Barta's bound for the Heisenberg model on a 20-site fragment of the honeycomb lattice

For 20 spins 1/2, H = Σ Sᵢ·Sⱼ over 22 bonds: 1–2, 1–5, 2–6, 3–4, 3–7, 5–8, 6–7, 6–9, 8–9, 8–10, 9–11, 10–12, 11–13, 12–13, 12–14, 13–15, 14–17, 15–16, 15–18, 16–19, 17–18, 19–20. Bound the lowest energy E with total Sᶻ = 1, and the step from E to the lowest energy with Sᶻ = 2.

Bounds are rounded outwards (lower ones down, upper ones up) unless marked “about”. Errors and the step's range come from the printed bounds.

Rotating the sublattice {1,3,6,8,11,12,15,17,19} by π about z (Marshall) makes every exchange element −1/2, so E ≥ min Hψ/ψ for any ψ > 0 on the 167,960 configurations with 9 spins down. By Lieb–Mattis the ground state has spin (11 − 9)/2 = 1, so E is its energy. If a counts antiparallel bonds, ψ = 1 has Hψ/ψ = 5.5 − a. As a is at most 22 and averages 22×2×9×11/(20×19) = 1089/95, −16.5 ≤ E ≤ −5.963.

Take ψ = tᵃ with t = 1.37. Exchanging an antiparallel bond's spins adds −½t^(the change in a) to the diagonal energy. The worst configuration at 11 of the 21 values of a:
a | configurations | down spins of the worst | Hψ/ψ
22 | 1 | {1,3,6,8,11,12,15,17,19} | −5.5 − ½(2t⁻¹ + 6t⁻² + 10t⁻³ + 4t⁻⁴) ≥ −10.341
20 | 17 | {1,4,7,8,11,12,15,17,19} | −4.5 − ½(t + 1 + 3t⁻¹ + 6t⁻² + 7t⁻³ + 2t⁻⁴) ≥ −10.024
18 | 450 | {1,4,6,8,9,12,15,17,19} | −3.5 − ½(t³ + 2t + 4t⁻¹ + 7t⁻² + 4t⁻³) ≥ −10.259
16 | 4136 | {2,4,6,8,9,12,15,17,19} | −2.5 − ½(2t³ + t² + 2t + 2t⁻¹ + 5t⁻² + 4t⁻³) ≥ −10.220
14 | 16,180 | {2,3,5,7,11,12,13,17,19} | −1.5 − ½(t⁴ + t³ + 4t + 2 + 3t⁻¹ + 3t⁻²) ≥ −10.182
12 | 27,996 | {1,3,5,7,11,12,13,17,19} | −0.5 − ½(t⁴ + 3t³ + t² + 2t + 2 + 2t⁻¹ + t⁻²) ≥ −10.424
10 | 23,816 | {1,3,5,7,11,12,13,14,19} | 0.5 − ½(t⁴ + 4t³ + 2t² + t + 1 + t⁻¹) ≥ −9.831
8 | 9732 | {1,2,6,7,10,12,13,15,16} | 1.5 − ½(t⁴ + 4t³ + 3t²) ≥ −8.220
6 | 1591 | {1,2,6,9,11,12,13,14,17} | 2.5 − ½(2t⁴ + 2t³ + 2t²) ≥ −5.472
4 | 87 | {1,2,5,8,10,12,14,17,18} | 3.5 − ½(2t⁴ + 2t³) ≥ −2.595
2 | 2 | {1…9} | 4.5 − ½(2t³) ≥ 1.928
The other values of a give at least −10.385, so E ≥ −10.424. Raising t worsens the row a = 12, and lowering it a = 22. Numerically, those values of a hold 1.1% and 5.7% of the true state's weight.

For comparison, H is the sum of the stars of 2 and 3 bonds around {1,3,6,8,11,12,15,17,19}, with the minima −(2 + 2)/4 and −(3 + 2)/4, so E ≥ −5×1 − 4×1.25 = −10.

The eigenvector certifies −9.14976 ≤ E ≤ −9.14975. Barta's and Rayleigh's bounds, each optimized, with parameters counted after symmetry and errors relative to that upper end:
  tᵃ (1 parameter, 0.4 s): −10.392 (14%) and −8.528 (6.8%)
  a factor per bond and site (21 parameters, 1 s): −9.887 (8.1%) and −8.747 (4.4%)
  + pairs at distance 2 (37 parameters, 3 s): −9.741 (6.5%) and −8.950 (2.2%)
  + all pairs (99 parameters, 20 s): −9.482 (3.6%) and −9.100 (0.54%)
Rayleigh's best t is about 1.627, and at its unrounded value Barta's bound is about −15.9.

With 8 spins down, such functions give [−8.932, −8.534]. So by them alone the step lies between −8.932 + 9.1 = 0.168 and −8.534 + 9.482 = 0.948. That sector's eigenvector certifies [−8.56243, −8.56242], and the two eigenvectors narrow the difference to [0.58732, 0.58734].